The hyperfine ground state of a vacancy with 15 nuclei

A spin 1, S₁, has H = Σ A S₁·I (model values, MHz) with 3 × ¹¹B (I = 3/2, A = 50), 3 × ¹⁴N (I = 1, A = 30), 3 × ¹¹B (I = 3/2, A = 6), 3 × ¹¹B (I = 3/2, A = 5) and 3 × ¹¹B (I = 3/2, A = 2). Bound the lowest energy E₀.

Bounds are rounded outwards (lower ones down, upper ones up), term by term in the sums for δ. Errors come from the printed bounds.

E₀ is at least the sum of the minima of H's parts, and for spins a ≤ b a dot product lies between −a(b+1) and ab. Nucleus by nucleus, E₀ ≥ −3×50×1×(3/2 + 1) − 3×30×1×(1 + 1) − 3×6×1×(3/2 + 1) − 3×5×1×(3/2 + 1) − 3×2×1×(3/2 + 1) = −652.5.

Call the groups' total spins S₂ to S₆. A star of bonds has no sign problem, so by Perron–Frobenius the ground state has each at its largest size, K = 3×3/2 = 9/2 for S₂, 3×1 = 3 for S₃, 3×3/2 = 9/2 for S₄, 3×3/2 = 9/2 for S₅ and 3×3/2 = 9/2 for S₆. Lieb–Mattis gives its total spin, S = |9/2 + 3 + 9/2 + 9/2 + 9/2 − 1| = 20. The collinear state gives E₀ ≤ −1×(50×9/2 + 30×3 + 6×9/2 + 5×9/2 + 2×9/2) = −373.5, and group by group E₀ ≥ −50×1×(9/2 + 1) − 30×1×(3 + 1) − 6×1×(9/2 + 1) − 5×1×(9/2 + 1) − 2×1×(9/2 + 1) = −466.5.

Slice the couplings into nested layers, each with one coupling to a sum of spins S(…):
  20 S₁·S₂ ≥ −20×1×(9/2 + 1) = −110
  24 S₁·S(2,3) ≥ −24×1×(15/2 + 1) = −204
  S₁·S(2,3,4) ≥ −1×1×(12 + 1) = −13
  3 S₁·S(2,3,4,5) ≥ −3×1×(33/2 + 1) = −52.5
  2 S₁·S(2…6) ≥ −2×1×(21 + 1) = −44
So E₀ ≥ −423.5.

Split S₁ into 2 spins 1/2, and minimize each alone. For spin 1/2 and A > 0 the ground state has every group up and the central spin down, mixed with single flip-flops. Its energy is −ΣAK/2 − δ, where the secular equation reads δ = Σ A²K/(2ΣAK + 2δ − A). Here 2ΣAK = 747 and A²K = 50²×9/2 = 11250, 30²×3 = 2700, 6²×9/2 = 162, 5²×9/2 = 112.5, 2²×9/2 = 18. The right side falls with δ, so upper and lower bounds alternate, starting from half the largest A:
  δ ≤ 25 gives δ ≥ 11250/747 + 2700/767 + 162/791 + 112.5/792 + 18/795 ≥ 15.06 + 3.52 + 0.2 + 0.14 + 0.02 = 18.94
  δ ≥ 18.94 gives δ ≤ 11250/734.88 + 2700/754.88 + 162/778.88 + 112.5/779.88 + 18/782.88 ≤ 15.31 + 3.58 + 0.21 + 0.15 + 0.03 = 19.28
  δ ≤ 19.28 gives δ ≥ 11250/735.56 + 2700/755.56 + 162/779.56 + 112.5/780.56 + 18/783.56 ≥ 15.294 + 3.573 + 0.207 + 0.144 + 0.022 = 19.24
  δ ≥ 19.24 gives δ ≤ 11250/735.48 + 2700/755.48 + 162/779.48 + 112.5/780.48 + 18/783.48 ≤ 15.297 + 3.574 + 0.208 + 0.145 + 0.023 = 19.247
So E₀ ≥ −2×(747/4 + 19.247) = −411.994.

From above, couple spins of sizes a and b to c (a ⊗ b → c), step by step. In a coupled state Sᵢ acts as gᵢS(X) (projection theorem), with g = 1 at first. Joining X to Y adds the energy G times the product S(X)·S(Y), where G = Σ A gᵢgⱼ over the bonds between them:
  Align S(2,3) to 15/2: g = 2/5 for spin 3 and 3/5 for spin 9/2.
  Align S(4,5,6) to 27/2: g = 1/3.
  S₁ with S(2,3), 1 ⊗ 15/2 → 13/2: product (48.75 − 2 − 63.75)/2 = −8.5, G = 50×(3/5) + 30×(2/5) = 42, energy −357; g scales by (2 − 8.5)/48.75 = −2/15 and 17/15.
  S(1,2,3) with S(4,5,6), 13/2 ⊗ 27/2 → 20: product (420 − 48.75 − 195.75)/2 = 87.75, G = 6×(−2/15)×(1/3) + 5×(−2/15)×(1/3) + 2×(−2/15)×(1/3) = −26/45, energy −50.7.
So E₀ ≤ −357 − 50.7 = −407.7, with S = 20.

Diagonalizing 21 states certifies −411.62 ≤ E₀ ≤ −411.61 MHz. Measured from the upper end, and relative to the 38.11 that it gains below the collinear state, the errors are 632% for nuclei, 144% for groups, 31% for layers, 1.0% for δ and 10% for the coupled state. At total Sᶻ = 20, ⟨Sᶻ⟩ ≈ −0.898 for S₁, 4.419 for S₂, 2.981 for S₃, 4.499 for S₄, 4.499 for S₅ and 4.500 for S₆.